Choosing operators to bound an ionization energy: one Si=N bond and one lone pair of the molecule C[SiH]=NN

The molecule CH₆N₂Si (SMILES C[SiH]=NN, with its heavy atoms numbered from the left). Bond lengths in Å: Si–N3 1.61. We keep 6 electrons in 5 delocalized RHF/6-31G* orbitals, named by their main parts, and freeze the other 34. Filled in the mean field: 1 = σ(Si–N3) + sp(N3), 2 = σ(Si–N3) − sp(N3), 3 = π(Si–N3). Empty: 4 = π*(Si–N3), 5 = σ*(Si–N3).

Let a_p and b_p remove an up and a down electron from orbital p, and E_pq = a_p†a_q + b_p†b_q. Then H = Σ h_pq E_pq + ½ Σ (pq|rs) (E_pq E_rs − δ_qr E_ps) is defined by these rounded integrals, with h_pq = h_qp and (pq|rs) = (qp|rs) = (rs|pq). Any others are set to zero. That can drop small repulsion integrals. With that and the rounding, this H is only a model of the active space. Energies are in millihartree.
h11 = −3660, h22 = −3007, h33 = −2720, h44 = −2071, h55 = −2058, h12 = 21, h13 = 3, h14 = 3, h15 = 485, h23 = −14, h24 = −30, h25 = 162, h34 = 615, h35 = −4, h45 = 19
(11|11) = 715, (11|22) = 573, (11|33) = 525, (11|44) = 424, (11|55) = 517, (22|22) = 612, (22|33) = 472, (22|44) = 387, (22|55) = 429, (33|33) = 470, (33|44) = 393, (33|55) = 414, (44|44) = 378, (44|55) = 376, (55|55) = 446
(12|12) = 96, (13|13) = 84, (14|14) = 30, (15|15) = 94, (23|23) = 26, (24|24) = 19, (25|25) = 38, (34|34) = 115, (35|35) = 26, (45|45) = 27
(11|12) = 17, (11|15) = −136, (11|23) = 4, (11|24) = 7, (11|25) = −29, (11|34) = −134, (11|45) = −3, (22|12) = −45, (22|14) = −2, (22|15) = −98, (22|23) = 5, (22|24) = 8, (22|25) = −49, (22|34) = −144, (22|45) = −5, (33|14) = −2, (33|15) = −75, (33|23) = 2, (33|24) = 4, (33|25) = −22, (33|34) = −108, (33|45) = −4, (44|12) = 5, (44|15) = −42, (44|24) = 2, (44|25) = −5, (44|34) = −46, (44|45) = −2, (55|12) = 38, (55|13) = −3, (55|14) = 2, (55|15) = −68, (55|24) = 3, (55|25) = −8, (55|34) = −54, (55|45) = −2
(12|14) = 3, (12|15) = 5, (12|24) = −2, (12|25) = 6, (12|34) = 30, (12|35) = −2, (13|14) = −36, (13|23) = −6, (13|24) = 22, (13|25) = −2, (13|34) = −3, (13|35) = −3, (13|45) = 38, (14|23) = 13, (14|24) = −10, (14|34) = 3, (14|35) = 19, (14|45) = −10, (15|23) = −3, (15|24) = −3, (15|25) = 35, (15|34) = 75, (15|35) = −2, (15|45) = 2, (23|24) = −15, (23|34) = −3, (23|35) = 5, (23|45) = 5, (24|25) = −2, (24|34) = −5, (24|35) = 6, (24|45) = 8, (25|34) = 39, (34|35) = −3, (34|45) = 2, (35|45) = 4

Let E₁ be the lowest energy of this finite-basis H for 6 electrons with total spin 0 (sector 1), and E₂ that for 5 electrons with total spin 1/2 (sector 2), in the same orbitals. To bound E₂ − E₁ we need both energies from both sides. ⟨H⟩ is linear in the moments γ_pq = ⟨E_pq⟩ and Γ(pq|rs) = ⟨E_pq E_rs⟩ − δ_qr γ_ps, the spin-free one- and two-electron reduced density matrices (RDMs). As H is real, we can take the state to be real, with γ_pq = γ_qp and Γ(pq|rs) = Γ(rs|pq) = Γ(qp|sr). Minimizing ⟨H⟩ over all values of the moments that meet a chosen set of necessary conditions is a semidefinite program, and gives a lower bound (the variational 2-RDM method, or bootstrap).

Our operators are the excitations E_pq, the triplet excitations M_pq = √6 b_p†a_q, the singlet pairs S_pq = b_q a_p + b_p a_q, the triplet pairs T_pq = √6 a_q a_p, the hole pairs S† and T†, and c_p = √2 a_p and c†. The square roots only clear fractions. Averaging a state over all directions of its spin leaves γ and Γ unchanged, so we always do so, for trial states too. Then γ and Γ determine the averages of our operators' products. Normal ordering gives
⟨E_pq†E_rs⟩ = δ_pr γ_qs + Γ(qp|rs)
⟨M_pq†M_rs⟩ = 3δ_pr γ_qs − Γ(qp|rs) − 2Γ(qs|rp)
⟨S_pq†S_rs⟩ = Γ(pr|qs) + Γ(ps|qr)
For holes, add 2δ_pq w_rs + 2δ_rs w_pq − δ_ps w_rq − δ_rq w_ps to each Γ(pq|rs), where w = δ − γ.

The N-representability conditions that we impose are:
- Sum rules, two for the number of electrons and one for the total spin: in sector 1, Σ γ_pp = 6, Σ_r Γ(pq|rr) = 5γ_pq and Σ_r Γ(pr|rq) = −γ_pq, and in sector 2, Σ γ_pp = 5, Σ_r Γ(pq|rr) = 4γ_pq and Σ Γ(pq|qp) = −4.
- Box bounds: 0 ≤ γ_pp ≤ 2, 0 ≤ Γ(pp|qq) ≤ 4, and any other γ is within ±1 and Γ within ±2.
- ⟨A†A⟩ ≥ 0 for each single operator A above.
- The square O†O has ⟨O†O⟩ ≥ 0 for every real combination O of the operators in a chosen basis, so that their moment matrix ⟨A†B⟩ is positive semidefinite. It has a block for each type of operator, and the constant 1 counts as type E. Complete blocks give the P (S, T), Q (S†, T†) and G (E, M) conditions.

This H is small enough to diagonalize, so we do that first. To make a trial state for each sector, we take the main kets of its exact lowest state, and optimize and round their amplitudes. Each trial state, which we don't normalize, gives an upper bound. In its kets, pq creates the singlet pair a_p†b_q† + a_q†b_p†, pp creates a_p†b_p†, and a lone p creates a_p†.
ψ₁ = 500|11 22 33⟩ − 88|11 22 44⟩ − 20|22 33 55⟩ + 14|11 22 34⟩ − 13|11 33 55⟩ − 13|15 22 34⟩ − 11|11 22 55⟩ − 11|11 25 34⟩ + 10|12 33 55⟩ + 10|13 22 45⟩ − 9|11 33 44⟩ − 6|22 33 44⟩ + 5|11 23 45⟩ + 5|22 44 55⟩ + 4|11 22 35⟩ + 4|11 25 44⟩ + 4|15 22 44⟩ − 3|11 23 44⟩ + 3|11 44 55⟩ − 3|12 33 44⟩ − 3|12 44 55⟩
Its energy is U₁ ≈ −11151.181, and its correlation energy, counted from its first ket, is 42. The orbitals hold 1.99, 1.99, 1.93, 0.07 and 0.02 electrons.

ψ₂ = 200|11 22 3⟩ − 52|11 22 4⟩ + 30|11 33 2⟩ − 9|11 34 2⟩ − 7|15 22 3⟩ − 7|22 55 3⟩ − 5|11 55 3⟩ − 4|11 25 4⟩ − 4|11 44 3⟩ − 4|12 33 4⟩ + 4|12 55 3⟩ − 3|11 33 4⟩ + 3|22 45 1⟩ + 3|22 55 4⟩ − 2|11 25 3⟩ + 2|11 55 4⟩ − 2|12 55 4⟩ + 2|13 22 5⟩ − 2|14 33 2⟩ − 2|15 22 4⟩ − 2|15 33 2⟩ − 2|22 33 4⟩ − 2|22 44 3⟩ + |13 45 2⟩ + |15 44 2⟩ − |33 55 2⟩
Its energy is U₂ ≈ −10790.738, and its correlation energy, counted from the determinant of its most occupied natural orbitals, is 11.6. The orbitals hold 1.99, 1.97, 0.96, 0.07 and 0.01 electrons. We also solve each sector with complete blocks beforehand, and use those bounds and the exact energies to decide when to stop.

Each sector's gap is its U minus its lower bound, a gain is a rise of that bound, and the window on E₂ − E₁ is the sum of the two gaps. We use one basis for both sectors. We start with the operators that come nearest to annihilating ψ₁:
Block E: all but the constant, E11, E22, E33, E41, E42, E43, E51, E52 and E53
Block M: all but M41, M42, M43, M51, M52 and M53
Block S: all but S11, S12, S13, S22, S23 and S33
Block S†: all but S44†, S45† and S55†
Block T: all but T12, T13 and T23
Block T†: all but T35† and T45†
Block c: c4, c5
Block c†: c1†, c2†, c3†
The bounds are then −12575 and −12382.

At each step we look for single operators or groups of up to three that would rule out either sector's minimizer, and shortlist them by cheap estimates that use the trial states. We try each candidate by solving both sectors again, and keep the one that narrows the window most per operator. Those that we show or work through are picked afterwards: the winner, the best for each sector alone, and a sample that favours the better ones. We give each with the lowest eigenvalue that its block would have at each sector's minimizer. It can gain only where that is negative. Choices are made before rounding, and ties or very near ties are broken arbitrarily. Gains, losses and computed bounds follow from the rounded gaps, so a very small gain or loss shows as zero. Moments, matrix entries, weights and other diagnostics are each rounded from unrounded values, so they can disagree in the last digits, or show as zero when small. Numbers are computed in floating point unless they are called proved. Proved bounds are rounded outwards, and their differences come from the printed numbers. By the minimizer we mean the optimal moments, taken near their analytic centre if they aren't unique.

The dual solution is a certificate: it writes ⟨H⟩ as the bound plus nonnegative terms, such as weighted squares. A term's slack is its value in ψ, so the slacks add up to the gap and show where the bound, or ψ, falls short. In a tight certificate, an operator's square can therefore have a large weight only if the operator nearly annihilates ψ. A certificate's split into squares isn't unique, so squares that we quote in different places can come from different splits.

Step 1. The gaps are 1424 and 1591. We try 19 candidates, and show 5.
Sector 1. Slack in each block or other part of the certificate, leaving out any that rounds to zero: box bounds 1387, single operators 12, E 11, M 5, S 2, S† 5, T 1, T† 1.
Sector 2. The off-diagonal moments that lower the minimizer's energy most, relative to ψ₂, are γ34 = −1 (−0.25 in ψ₂; coefficient 1230 in ⟨H⟩, counting every term with this moment), γ15 = −1 (−0.06 in ψ₂; coefficient 970 in ⟨H⟩) and Γ(15|34) = −2 (−0.04 in ψ₂; coefficient 150 in ⟨H⟩).
The minimizer in sector 2 has Γ(14|14) = −2 (−0.02 in ψ₂; coefficient 30 in ⟨H⟩), Γ(14|34) = −2 (0.00 in ψ₂; coefficient 6 in ⟨H⟩), γ11 = 1.93, γ44 = 0.24, Γ(14|41) = −0.17, Γ(14|43) = −0.01 and Γ(34|43) = −0.08. For O = E14 + E41 + 0.9 E34,
⟨O†O⟩ = [γ44 + Γ(14|41)] + [γ11 + Γ(14|41)] + 0.81[γ44 + Γ(34|43)] + 2Γ(14|14) + 1.8Γ(14|43) + 1.8Γ(14|34) = 0.07 + 1.76 + 0.13 − 4.00 − 0.02 − 3.60 = −5.66, against 1.9 in ψ₂.
add | eigenvalue in sector 1 | in sector 2 | gain in sector 1 | in sector 2
E41 | −3.2 | −3.3 | 186 | 223
E43 | −4.2 | −4.2 | 686 | 663
M53 | −12 | −12 | 459 | 598
S11 | −4.0 | −4.2 | 238 | 265
S55† | −7.6 | −7.5 | 464 | 518
We keep E43, which moves an electron from π(Si–N3) to π*(Si–N3). The new certificate in sector 1 has E43 in the square of E15 + 0.77 E34 + 0.52 E25 + 0.37 E43 + …, with weight 202, and its cross terms with E43 supply all of the coefficient 150 of Γ(15|34) in ⟨H⟩.

Step 2. The gaps are 738 and 928. We try 19 candidates, and show 9.
Sector 2. Terms with most slack, taking at most one from each block: 94(2 + Γ(15|15)) has 181; 70(2 + Γ(15|25)) has 137; 38(2 + Γ(14|35)) has 76.
The minimizer in sector 2 has Γ(15|15) = −2 (−0.07 in ψ₂; coefficient 94 in ⟨H⟩), Γ(11|11) = 1.90 and Γ(55|55) = 0.07. For O = S55 + 0.6 S11,
⟨O†O⟩ = 2Γ(55|55) + 0.72Γ(11|11) + 2.4Γ(15|15) = 0.14 + 1.37 − 4.80 = −3.29, against 1.3 in ψ₂.
add | eigenvalue 1 | eigenvalue 2 | gain 1 | gain 2
E33 | −0.87 | −1.6 | 4 | 196
E42, E51, E53 | −5.6 | −5.8 | 569 | 658
E53 | −3.3 | −3.4 | 159 | 232
M42 | −8.8 | −10 | 113 | 133
M51 | −9.2 | −10 | 391 | 480
M52 | −10 | −11 | 247 | 335
S11 | −4.0 | −4.2 | 230 | 305
S12 | −5.2 | −5.4 | 176 | 243
S55† | −7.4 | −7.5 | 448 | 536
We keep S55†, which puts a singlet pair into σ*(Si–N3). The new certificate in sector 2 has S55† in the square of S15† − 0.6 S11† − 0.44 S12† − 0.22 S55† + …, with weight 179, and its cross terms with S55† supply all of the coefficient 94 of Γ(15|15) in ⟨H⟩.

Step 3. The gaps are 289.9 and 392. We try 20 candidates, and show 6.
Sector 2. Slack by part: box bounds 274, single operators 17, E 40, M 35, S 1, S† 22, T 1, T† 2.
The minimizer in sector 2 has Γ(14|35) = −2 (−0.01 in ψ₂; coefficient 38 in ⟨H⟩), Γ(14|14) = −2 (−0.02 in ψ₂; coefficient 30 in ⟨H⟩), γ11 = 1.96, γ44 = 0.33, γ55 = 0.04, Γ(14|41) = −0.33, Γ(14|53) = 0.00 and Γ(35|53) = −0.01. For O = E41 + 0.9 E14 + 0.9 E35,
⟨O†O⟩ = [γ11 + Γ(14|41)] + 0.81[γ44 + Γ(14|41)] + 0.81[γ55 + Γ(35|53)] + 1.8Γ(14|14) + 1.8Γ(14|35) + 1.62Γ(14|53) = 1.63 + 0.00 + 0.02 − 3.60 − 3.60 + 0.00 = −5.55, against 1.9 in ψ₂.
add | eigenvalue 1 | eigenvalue 2 | gain 1 | gain 2
E41 | −2.6 | −2.8 | 169.1 | 183
E42 | −3.6 | −4.1 | 118.9 | 139
M41 | −7.3 | −7.8 | 171.9 | 190
M43 | −4.0 | −5.2 | 105.8 | 171
M52 | −5.9 | −6.9 | 36.1 | 50
S23 | −1.4 | −1.8 | 23.4 | 42
We keep M41, which moves an electron from σ(Si–N3) + sp(N3) to π*(Si–N3) and flips its spin.

Step 4. The gaps are 118.0 and 202.2. We try 17 candidates, and show 6.
Sector 1. Off the diagonal, the energy is lowered most by Γ(22|34) = 0.28 (0.09 in ψ₁; coefficient −288 in ⟨H⟩), Γ(11|34) = 0.27 (0.09 in ψ₁; coefficient −268 in ⟨H⟩) and Γ(24|24) = −2 (−0.03 in ψ₁; coefficient 19 in ⟨H⟩).
The minimizer in sector 2 has Γ(24|25) = 2 (0.00 in ψ₂; coefficient −4 in ⟨H⟩), γ22 = 1.16, γ55 = 0.05, Γ(22|44) = 0.20, Γ(22|55) = 0.01, Γ(24|42) = −0.11 and Γ(25|52) = 0.01. For O = M25 + 0.8 M42,
⟨O†O⟩ = [3γ55 − 2Γ(22|55) − Γ(25|52)] + 0.64[3γ22 − 2Γ(22|44) − Γ(24|42)] − 4.8Γ(24|25) = 0.12 + 2.04 − 9.60 = −7.44, against 3.7 in ψ₂.
add | eigenvalue 1 | eigenvalue 2 | gain 1 | gain 2
E11 | −0.031 | −0.91 | 2.0 | 76.3
E33 | −0.030 | −0.79 | 1.9 | 83.7
M42 | −6.9 | −7.9 | 76.7 | 88.3
M43 | −2.6 | −3.7 | 40.5 | 92.2
S23 | −1.5 | −1.8 | 23.0 | 39.7
S45† | −3.9 | −3.9 | 48.8 | 51.2
We keep M42, which moves an electron from σ(Si–N3) − sp(N3) to π*(Si–N3) and flips its spin.

Step 5. The gaps are 41.3 and 113.9. We try 19 candidates, and show 9.
The minimizer in sector 2 has γ34 = −0.76 (−0.25 in ψ₂; coefficient 1230 in ⟨H⟩), Γ(44|44) = 0.18 (0.00 in ψ₂), γ33 = 1.54, γ44 = 0.24, Γ(33|44) = 0.09, Γ(34|43) = 0.00 and Γ(34|44) = 0.09. For O = M44 + 0.5 M43,
⟨O†O⟩ = [3γ44 − 3Γ(44|44)] + 0.25[3γ33 − 2Γ(33|44) − Γ(34|43)] + [3γ34 − 3Γ(34|44)] = 0.18 + 1.11 − 2.55 = −1.26, against 0.18 in ψ₂.
add | eigenvalue 1 | eigenvalue 2 | gain 1 | gain 2
E33 | −0.036 | −0.67 | 2.4 | 70.6
E51 | −0.037 | −0.016 | 4.5 | 1.7
E53 | −0.12 | −0.50 | 6.2 | 22.0
M43 | −0.60 | −1.8 | 15.2 | 65.7
M53 | −0.15 | −1.1 | 5.8 | 30.0
S13 | −0.12 | −0.41 | 3.3 | 23.9
S33 | −0.33 | −0.87 | 9.2 | 63.3
S45† | −0.16 | −0.30 | 8.9 | 11.2
T12, T13, T23 | −0.0077 | −0.53 | 0.0 | 15.4
We keep M43, which moves an electron from π(Si–N3) to π*(Si–N3) and flips its spin. To see why M44 and M43 go together, note that M44|11 22 4⟩ = M43|11 22 3⟩. These kets have amplitudes −52 and 200 in ψ₂, so they cancel in M44 + 0.26 M43. Its square averages to 0.011 in ψ₂, against 0.20 for M44 alone. The new certificate in sector 2 has M43 in the square of M44 − 0.65 M34 + 0.38 M43 − 0.33 M15 + …, with weight 49, and its cross terms with M43 supply 74 of the coefficient 115 of Γ(34|34) in ⟨H⟩.

Step 6. The gaps are 26.13 and 48.2. We try 21 candidates, and show 6.
Sector 1. Slack by part: E 7.4, M 7.5, S† 11.0, T† 0.2.
Sector 1. Off the diagonal, the energy is lowered most by Γ(15|34) = −0.22 (−0.14 in ψ₁; coefficient 150 in ⟨H⟩), Γ(15|22) = 0.05 (−0.01 in ψ₁; coefficient −196 in ⟨H⟩) and Γ(15|15) = −0.17 (−0.08 in ψ₁; coefficient 94 in ⟨H⟩).
The minimizer in sector 2 has Γ(33|34) = −0.33 (−0.01 in ψ₂; coefficient −216 in ⟨H⟩), Γ(34|34) = −0.19 (0.00 in ψ₂; coefficient 115 in ⟨H⟩), γ33 = 1.45, γ34 = −0.29, γ44 = 0.12, Γ(33|33) = 1.00 and Γ(34|43) = −0.05. For O = E34 + 0.3 E33 + 0.2 E43,
⟨O†O⟩ = [γ44 + Γ(34|43)] + 0.09[γ33 + Γ(33|33)] + 0.04[γ33 + Γ(34|43)] + 0.6[γ34 + Γ(33|34)] + 0.4Γ(34|34) + 0.12Γ(33|34) = 0.070 + 0.221 + 0.056 − 0.372 − 0.076 − 0.040 = −0.141, against 0.042 in ψ₂.
add | eigenvalue 1 | eigenvalue 2 | gain 1 | gain 2
E33 | −0.0053 | −0.18 | 0.63 | 17.1
E51 | −0.056 | −0.035 | 7.66 | 3.5
E53 | −0.042 | −0.092 | 2.06 | 1.5
M53 | −0.18 | −0.34 | 4.40 | 6.1
S13 | 0.0002 | −0.057 | 0.00 | 1.0
S33 | −0.12 | −0.38 | 1.52 | 10.1
We keep E33, which counts the electrons in π(Si–N3). Note that E34|11 22 4⟩ = E33|11 22 3⟩. These kets have amplitudes −52 and 200 in ψ₂, so they cancel in E34 + 0.26 E33. Its square averages to 0.0036 in ψ₂, against 0.071 for E34 alone. The new certificate in sector 2 has E33 in the square of E15 + 0.83 E34 + 0.56 E25 + 0.23 E33 + …, with weight 122.

Step 7. The gaps are 25.50 and 31.1. We try 21 candidates, and show 8.
Sector 2. Slack by part: E 9.7, M 8.6, S 0.8, S† 11.0, T 0.4, T† 0.6.
Sector 2. Terms with most slack: the square of S11† − 0.76 S15† + 0.58 S12† + 0.45 S22† + … with weight 85 has 10; the square of E15 + 0.63 E34 + 0.52 E25 + 0.36 E44 + … with weight 173 has 8; the square of M14 − 0.8 M15 + 0.61 M44 + 0.5 M12 + … with weight 26 has 3.1.
The minimizer in sector 2 has Γ(35|35) = −0.40 (0.00 in ψ₂; coefficient 26 in ⟨H⟩), Γ(33|33) = 0.24 and Γ(55|55) = 0.01. For O = S55 + 0.8 S33,
⟨O†O⟩ = 2Γ(55|55) + 1.28Γ(33|33) + 3.2Γ(35|35) = 0.02 + 0.31 − 1.28 = −0.95, against 0.07 in ψ₂.
add | eigenvalue 1 | eigenvalue 2 | gain 1 | gain 2
E51 | −0.055 | −0.033 | 7.58 | 6.1
E52 | −0.044 | −0.037 | 4.32 | 4.6
M51 | −0.073 | −0.059 | 2.36 | 2.5
M53 | −0.19 | −0.49 | 4.71 | 6.6
S11, S22, S33 | −0.21 | −0.67 | 4.78 | 9.2
S33 | −0.14 | −0.63 | 1.72 | 5.2
T12, T13, T23 | −0.011 | −0.010 | 0.03 | 0.4
T45† | −0.024 | −0.0014 | 0.25 | 0.1
We keep E51, which moves an electron from σ(Si–N3) + sp(N3) to σ*(Si–N3).

Step 8. The gaps are 17.92 and 25.00. We try 19 candidates, and show 8.
Sector 1. Slack by part: E 4.0, M 5.1, S† 8.4, T† 0.4.
Sector 1. Terms with most slack: the square of S11† + 0.76 S22† + 0.64 S12† + 0.58 S33† + … with weight 47 has 7.5; the square of E15 + 0.69 E34 + 0.66 E25 + 0.26 E43 + … with weight 169 has 2.7; the square of M35 + 0.52 M14 − 0.18 M25 + 0.15 M15 + … with weight 57 has 2.1.
The minimizer in sector 2 has Γ(25|25) = −0.23 (−0.05 in ψ₂; coefficient 38 in ⟨H⟩), γ22 = 1.89, γ55 = 0.022, Γ(22|55) = 0.025 and Γ(25|52) = −0.007. For O = M25 − 0.1 M52,
⟨O†O⟩ = [3γ55 − 2Γ(22|55) − Γ(25|52)] + 0.01[3γ22 − 2Γ(22|55) − Γ(25|52)] + 0.6Γ(25|25) = 0.023 + 0.056 − 0.138 = −0.059, against 0.036 in ψ₂.
add | eigenvalue 1 | eigenvalue 2 | gain 1 | gain 2
E41 | −0.010 | −0.0074 | 1.26 | 0.63
E53 | −0.072 | −0.17 | 5.03 | 5.67
M52 | −0.061 | −0.11 | 1.78 | 3.34
M53 | −0.24 | −0.51 | 6.56 | 6.62
S23 | −0.0017 | −0.030 | 0.01 | 0.65
S44† | −0.17 | −0.081 | 6.81 | 4.67
T12, T23 | −0.000048 | −0.0072 | 0.00 | 0.28
T45† | −0.0046 | −0.00079 | 0.09 | 0.03
We keep M53, which moves an electron from π(Si–N3) to σ*(Si–N3) and flips its spin. The new certificate in sector 2 has M53 in the square of M14 − 0.43 M45 + 0.39 M35 − 0.17 M53 + …, with weight 44, and its cross terms with M53 supply 18 of the coefficient 26 of Γ(35|35) in ⟨H⟩.

Step 9. The gaps are 11.36 and 18.38. We try 23 candidates, and show 8.
The minimizer in sector 1 has Γ(25|34) = −0.18 (−0.10 in ψ₁; coefficient 78 in ⟨H⟩) and Γ(14|35) = −0.05 (0.01 in ψ₁; coefficient 38 in ⟨H⟩). For A = S13†, B = S23† and C = S45†,
⟨A†A⟩ = 2 − γ11 − γ33 + Γ(11|33) + Γ(13|31) = 0.009
⟨A†B⟩ = −γ12 + Γ(12|33) + Γ(13|32) = 0.007, ⟨B†B⟩ = 2 − γ22 − γ33 + Γ(22|33) + Γ(23|32) = 0.010
⟨A†C⟩ = Γ(14|35) + Γ(15|34) = −0.176, ⟨B†C⟩ = Γ(24|35) + Γ(25|34) = −0.176, ⟨C†C⟩ = 2 − γ44 − γ55 + Γ(44|55) + Γ(45|54) = 1.93
So O = A + B + 0.2C has ⟨O†O⟩ = −0.031, against 0.017 in ψ₁.
add | eigenvalue 1 | eigenvalue 2 | gain 1 | gain 2
E52 | −0.032 | −0.040 | 4.92 | 4.69
E53 | −0.0025 | −0.0073 | 0.27 | 0.30
S11, S12, S22 | −0.030 | −0.12 | 0.95 | 4.04
S11, S22 | −0.020 | −0.11 | 0.37 | 2.86
S11, S22, S33 | −0.037 | −0.15 | 0.69 | 4.77
S23 | 0.0039 | −0.017 | 0.00 | 0.34
S44† | −0.052 | −0.054 | 1.94 | 3.17
S45† | −0.018 | −0.021 | 0.72 | 0.65
We keep E52, which moves an electron from σ(Si–N3) − sp(N3) to σ*(Si–N3).

Step 10. The gaps are 6.44 and 13.69. We try 22 candidates, and show 5.
Sector 1. Slack by part: E 1.7, M 3.0, S† 1.6, T† 0.1.
Sector 2. Slack by part: E 4.8, M 5.9, S 0.3, S† 2.1, T 0.4, T† 0.2.
Sector 2. Terms with most slack: the square of E15 + 0.75 E34 + 0.53 E25 + 0.25 E33 + … with weight 146 has 2.7; the square of M11 − 0.95 M34 + 0.74 M44 − 0.63 M15 + … with weight 30 has 2.2; the square of S11† − 0.56 S15† + 0.49 S22† + 0.2 S33† + … with weight 92 has 1.4.
The minimizer in sector 1 has Γ(14|35) = −0.06 (0.01 in ψ₁; coefficient 38 in ⟨H⟩). For A = S13† and B = S45†,
⟨A†A⟩ = 2 − γ11 − γ33 + Γ(11|33) + Γ(13|31) = 0.007
⟨A†B⟩ = Γ(14|35) + Γ(15|34) = −0.176, ⟨B†B⟩ = 2 − γ44 − γ55 + Γ(44|55) + Γ(45|54) = 1.92
So O = A + 0.1B has ⟨O†O⟩ = −0.0090, against 0.0025 in ψ₁.
add | eigenvalue 1 | eigenvalue 2 | gain 1 | gain 2
M51 | −0.038 | −0.031 | 1.52 | 1.57
S12 | 0.0033 | −0.0091 | 0.00 | 0.22
S33 | 0.0033 | −0.10 | 0.00 | 1.41
S44† | −0.051 | −0.042 | 1.94 | 2.57
S45† | −0.012 | −0.011 | 0.54 | 0.63
We keep S44†, which puts a singlet pair into π*(Si–N3). The new certificate in sector 2 has S44† in the square of S11† − 0.85 S12† + 0.82 S22† + 0.1 S44† + …, with weight 49, and its cross terms with S44† supply 16 of the coefficient 19 of Γ(24|24) in ⟨H⟩.

Step 11. The gaps are 4.50 and 11.12. We try 25 candidates, and show 8.
Sector 1. Terms with most slack: the square of M34 + 0.93 M15 + 0.38 M55 + 0.34 M12 + … with weight 33 has 1.2; the square of E15 + 0.55 E34 + 0.45 E25 + 0.19 E43 + … with weight 251 has 0.7.
The minimizer in sector 2 has Γ(15|15) = −0.117 (−0.07 in ψ₂; coefficient 94 in ⟨H⟩), Γ(55|55) = 0.0005 (0.006 in ψ₂) and Γ(11|11) = 1.98. For O = S55 + 0.06 S11,
⟨O†O⟩ = 2Γ(55|55) + 0.0072Γ(11|11) + 0.24Γ(15|15) = 0.0010 + 0.0143 − 0.0281 = −0.0128, against 0.0087 in ψ₂.
add | eigenvalue 1 | eigenvalue 2 | gain 1 | gain 2
E11 | −0.00079 | −0.012 | 0.04 | 0.63
E41 | −0.0019 | −0.0022 | 0.19 | 0.13
E53 | −0.0042 | −0.0080 | 0.52 | 0.39
M51 | −0.034 | −0.026 | 1.49 | 1.34
M52 | −0.013 | −0.019 | 0.41 | 0.50
S11 | −0.0021 | −0.015 | 0.00 | 0.23
S22, S33 | −0.012 | −0.11 | 0.08 | 2.09
S33 | −0.0057 | −0.10 | 0.02 | 1.70
We keep M51, which moves an electron from σ(Si–N3) + sp(N3) to σ*(Si–N3) and flips its spin. Note that M15|22 33 55⟩ = −M51|11 22 33⟩. These kets have amplitudes −20 and 500 in ψ₁, so they cancel in M15 − 0.04 M51. Its square averages to 0.0049 in ψ₁, against 0.015 for M15 alone.

Step 12. The gaps are 3.01 and 9.78. We try 21 candidates, and show 8.
Sector 1. Terms with most slack: the square of M45 − 0.78 M35 + 0.48 M11 + 0.46 M34 + … with weight 21 has 0.5; the square of E15 + 0.79 E34 + 0.5 E25 + 0.23 E43 + … with weight 188 has 0.5; the square of S11† + 0.8 S22† + 0.3 S33† − 0.17 S15† + … with weight 70 has 0.24.
The minimizer in sector 2 has Γ(34|34) = −0.083 (0.00 in ψ₂; coefficient 115 in ⟨H⟩), Γ(33|33) = 0.09 and Γ(44|44) = 0.003. For O = S44 + 0.6 S33,
⟨O†O⟩ = 2Γ(44|44) + 0.72Γ(33|33) + 2.4Γ(34|34) = 0.006 + 0.065 − 0.199 = −0.128, against 0.032 in ψ₂.
add | eigenvalue 1 | eigenvalue 2 | gain 1 | gain 2
E41 | −0.00037 | −0.0019 | 0.02 | 0.12
E42 | −0.0015 | −0.011 | 0.12 | 0.87
E53 | −0.0030 | −0.0046 | 0.25 | 0.33
M52 | −0.016 | −0.020 | 0.58 | 0.67
S11 | 0.0013 | −0.0054 | 0.00 | 0.09
S13 | 0.0016 | −0.0028 | 0.00 | 0.06
S33 | −0.018 | −0.11 | 0.18 | 1.49
T45† | −0.00029 | −0.0017 | 0.01 | 0.02
We keep S33, which takes a singlet pair from π(Si–N3).

Step 13. The gaps are 2.832 and 8.29. We try 20 candidates, and show 9.
The minimizer in sector 1 has Γ(25|25) = −0.085 (−0.052 in ψ₁; coefficient 38 in ⟨H⟩). For A = M25, B = M52 and C = M51,
⟨A†A⟩ = 3γ55 − 2Γ(22|55) − Γ(25|52) = 0.0118
⟨A†B⟩ = −3Γ(25|25) = 0.256, ⟨B†B⟩ = 3γ22 − 2Γ(22|55) − Γ(25|52) = 5.93
⟨A†C⟩ = −3Γ(15|25) = 0.150, ⟨B†C⟩ = 3γ12 − 2Γ(12|55) − Γ(15|52) = −0.01, ⟨C†C⟩ = 3γ11 − 2Γ(11|55) − Γ(15|51) = 5.93
So O = A − 0.04B − 0.03C has ⟨O†O⟩ = −0.0029, against 0.0023 in ψ₁.
add | eigenvalue 1 | eigenvalue 2 | gain 1 | gain 2
E11 | −0.0023 | −0.019 | 0.085 | 1.27
E22 | −0.0013 | −0.018 | 0.080 | 1.07
E42 | −0.0019 | −0.0085 | 0.142 | 0.74
M52 | −0.016 | −0.017 | 0.575 | 0.46
S11 | −0.0071 | −0.0061 | 0.149 | 0.14
S11, S22 | −0.015 | −0.023 | 0.392 | 0.61
S11, S22, S23 | −0.016 | −0.028 | 0.402 | 0.89
S12 | −0.00070 | −0.0037 | 0.010 | 0.04
S45† | −0.0037 | −0.0033 | 0.088 | 0.11
We keep E11, which counts the electrons in σ(Si–N3) + sp(N3). Note that E34|11 22 4⟩ = 0.5 E11|11 22 3⟩. These kets have amplitudes −52 and 200 in ψ₂, so they cancel in E34 + 0.13 E11. Its square averages to 0.010 in ψ₂, against 0.071 for E34 alone. The new certificate in sector 2 has E11 in the square of E34 + E15 + 0.53 E55 + 0.52 E12 + 0.15 E11 + …, with weight 84, and its cross terms with E11 supply 13 of the coefficient 42 of γ12 in ⟨H⟩.

Step 14. The gaps are 2.747 and 7.02. We try 23 candidates, and show 9.
Sector 2. Terms with most slack: the square of E15 + 0.58 E34 + 0.55 E25 − 0.18 E24 + … with weight 194 has 1.0; the square of M15 + 0.44 M25 − 0.43 M14 − 0.41 M12 + … with weight 56 has 0.7; the square of S11† + 0.95 S22† − 0.86 S12† + 0.39 S33† + … with weight 41 has 0.7.
The minimizer in sector 1 has Γ(25|25) = −0.086 (−0.052 in ψ₁; coefficient 38 in ⟨H⟩). For A = M25, B = M52 and C = M51,
⟨A†A⟩ = 3γ55 − 2Γ(22|55) − Γ(25|52) = 0.0107
⟨A†B⟩ = −3Γ(25|25) = 0.258, ⟨B†B⟩ = 3γ22 − 2Γ(22|55) − Γ(25|52) = 5.93
⟨A†C⟩ = −3Γ(15|25) = 0.151, ⟨B†C⟩ = 3γ12 − 2Γ(12|55) − Γ(15|52) = −0.01, ⟨C†C⟩ = 3γ11 − 2Γ(11|55) − Γ(15|51) = 5.93
So O = A − 0.04B − 0.03C has ⟨O†O⟩ = −0.0042, against 0.0023 in ψ₁.
add | eigenvalue 1 | eigenvalue 2 | gain 1 | gain 2
1 | −0.00043 | −0.0020 | 0.030 | 0.49
E42 | −0.0020 | −0.0075 | 0.134 | 0.60
M52 | −0.017 | −0.017 | 0.628 | 0.71
S11, S12, S22 | −0.018 | −0.026 | 0.510 | 0.87
S11, S22, S23 | −0.016 | −0.031 | 0.416 | 0.84
S12 | −0.0010 | −0.0041 | 0.017 | 0.06
S22 | −0.0079 | −0.015 | 0.171 | 0.36
S22, S23 | −0.0083 | −0.023 | 0.179 | 0.56
S45† | −0.0038 | −0.0025 | 0.086 | 0.07
We keep M52, which moves an electron from σ(Si–N3) − sp(N3) to σ*(Si–N3) and flips its spin.

Step 15. The gaps are 2.119 and 6.31. We try 20 candidates, and show 9.
Sector 1. Terms with most slack: the square of E34 + 0.93 E15 + 0.43 E25 + 0.26 E43 + … with weight 142 has 0.5; the square of M35 + 0.98 M55 + 0.91 M21 − 0.66 M45 + … with weight 13 has 0.23; the square of S44 + 0.77 S55 + 0.2 S33 + 0.17 S34 + … with weight 13 has 0.19.
The minimizer in sector 1 has Γ(35|35) = −0.068 (−0.042 in ψ₁; coefficient 26 in ⟨H⟩) and Γ(35|53) = −0.0161 (−0.0146 in ψ₁; coefficient 26 in ⟨H⟩). For A = E35, B = E14 and C = E53,
⟨A†A⟩ = γ55 + Γ(35|53) = 0.0018
⟨A†B⟩ = Γ(14|53) = −0.0009, ⟨B†B⟩ = γ44 + Γ(14|41) = 0.0015
⟨A†C⟩ = Γ(35|35) = −0.068, ⟨B†C⟩ = Γ(14|35) = −0.009, ⟨C†C⟩ = γ33 + Γ(35|53) = 1.91
So O = A + 0.5B + 0.04C has ⟨O†O⟩ = −0.0015, against 0.0022 in ψ₁.
add | eigenvalue 1 | eigenvalue 2 | gain 1 | gain 2
1 | −0.00031 | −0.0018 | 0.040 | 0.57
E22 | −0.00068 | −0.0044 | 0.040 | 0.57
E42 | −0.0021 | −0.0065 | 0.209 | 0.55
E42, E53 | −0.0036 | −0.0065 | 0.489 | 0.72
E53 | −0.0024 | −0.0026 | 0.191 | 0.13
S11 | −0.0058 | −0.0064 | 0.124 | 0.10
S12 | −0.000057 | −0.0012 | 0.001 | 0.02
S23 | −0.00061 | −0.0042 | 0.011 | 0.09
T12, T13, T23 | 0.0033 | −0.0057 | 0.000 | 0.15
We keep E42, which moves an electron from σ(Si–N3) − sp(N3) to π*(Si–N3).

Step 16. The gaps are 1.910 and 5.76. We try 19 candidates, and show 8.
Sector 2. Slack by part: E 2.1, M 1.6, S 0.4, S† 1.1, T 0.4, T† 0.2.
The minimizer in sector 2 has γ22 = 1.89 (1.97 in ψ₂). For A = E12, B = E55, C = E11 and D = 1,
⟨A†A⟩ = γ22 + Γ(12|21) = 0.0063
⟨A†B⟩ = Γ(12|55) = −0.0060, ⟨B†B⟩ = γ55 + Γ(55|55) = 0.0221
⟨A†C⟩ = γ12 + Γ(11|12) = −0.0067, ⟨B†C⟩ = Γ(11|55) = 0.0112, ⟨C†C⟩ = γ11 + Γ(11|11) = 3.9726
⟨A†D⟩ = γ12 = −0.00295, ⟨B†D⟩ = γ55 = 0.01473, ⟨C†D⟩ = γ11 = 1.98843, ⟨D†D⟩ = 1
So O = A + B + 0.9C − 1.8D has ⟨O†O⟩ = −0.0026, against 0.0045 in ψ₂.
add | eigenvalue 1 | eigenvalue 2 | gain 1 | gain 2
1 | −0.00031 | −0.0016 | 0.040 | 0.49
E22 | −0.00072 | −0.0037 | 0.040 | 0.49
E53 | −0.0030 | −0.0029 | 0.280 | 0.17
S11, S22 | −0.013 | −0.017 | 0.313 | 0.44
S22 | −0.0059 | −0.0090 | 0.114 | 0.22
S22, S23 | −0.0061 | −0.014 | 0.119 | 0.35
S45† | −0.00045 | −0.0034 | 0.007 | 0.07
T12, T13, T23 | 0.0030 | −0.0080 | 0.000 | 0.31
We keep the constant.

Step 17. The gaps are 1.870 and 5.27. We try 16 candidates, and show 6.
The minimizer in sector 1 has Γ(35|35) = −0.073 (−0.042 in ψ₁; coefficient 26 in ⟨H⟩) and Γ(35|53) = −0.0162 (−0.0146 in ψ₁; coefficient 26 in ⟨H⟩). For A = E35, B = E14 and C = E53,
⟨A†A⟩ = γ55 + Γ(35|53) = 0.0018
⟨A†B⟩ = Γ(14|53) = −0.0008, ⟨B†B⟩ = γ44 + Γ(14|41) = 0.002
⟨A†C⟩ = Γ(35|35) = −0.073, ⟨B†C⟩ = Γ(14|35) = −0.010, ⟨C†C⟩ = γ33 + Γ(35|53) = 1.91
So O = A + 0.4B + 0.04C has ⟨O†O⟩ = −0.0016, against 0.0021 in ψ₁.
add | eigenvalue 1 | eigenvalue 2 | gain 1 | gain 2
E53 | −0.0029 | −0.0031 | 0.269 | 0.17
S11, S22, S23 | −0.012 | −0.024 | 0.302 | 0.54
S12 | −0.00022 | −0.0013 | 0.004 | 0.02
S22 | −0.0054 | −0.011 | 0.104 | 0.25
S23 | −0.00020 | −0.0042 | 0.004 | 0.09
T45† | −0.00011 | −0.00036 | 0.007 | 0.00
We keep E53, which moves an electron from π(Si–N3) to σ*(Si–N3).

With 17 operators added, the gaps are 1.601 and 5.10. We stop here, because little is left to gain in this way. Complete blocks would leave 1.270 and 4.31.

The sum-of-squares certificate for the conditions that we chose, rounded to rational numbers and verified in exact arithmetic, proves E₁ ≥ −11152.782. These are some of its main squares:
weight | operator | slack
357 | E15 + 0.34 E25 + 0.26 E34 − 0.26 + … | 0.23
132 | E34 + 0.18 E43 + 0.13 E25 + 0.1 + … | 0.29
81 | M15 + 0.32 M25 + 0.29 M34 − 0.16 M55 + … | 0.04
44 | S11† + 0.61 S22† + 0.55 S33† − 0.27 S34† + … | 0.05
Since E15 puts an electron into the nearly full σ(Si–N3) + sp(N3), it nearly annihilates ψ₁, and its square averages to only 0.014 there.

The sum-of-squares certificate for the conditions that we chose, rounded to rational numbers and verified in exact arithmetic, proves E₂ ≥ −10795.84. These are some of its main squares:
weight | operator | slack
298 | E15 + 0.54 E25 + 0.32 E34 − 0.43 + … | 0.5
118 | M15 + 0.35 M25 + 0.33 M11 + 0.13 M12 + … | 0.3
33 | M11 − 0.59 M44 + 0.24 M34 + 0.15 M54 + … | 0.4
18 | S33† + 0.88 S11† − 0.53 S34† + 0.18 S14† + … | 0.3
Since E15 puts an electron into the nearly full σ(Si–N3) + sp(N3), it nearly annihilates ψ₂, and its square averages to only 0.011 there.

With the trial states, we have proved −11152.79 ≤ E₁ ≤ −11151.18 and −10795.84 ≤ E₂ ≤ −10790.73, and so 355.34 ≤ E₂ − E₁ ≤ 362.06. In particular, sector 1 is the lower. This holds for this rounded H, and is not a bound for the real molecule. Our earlier diagonalization gave E₂ − E₁ ≈ 359.94.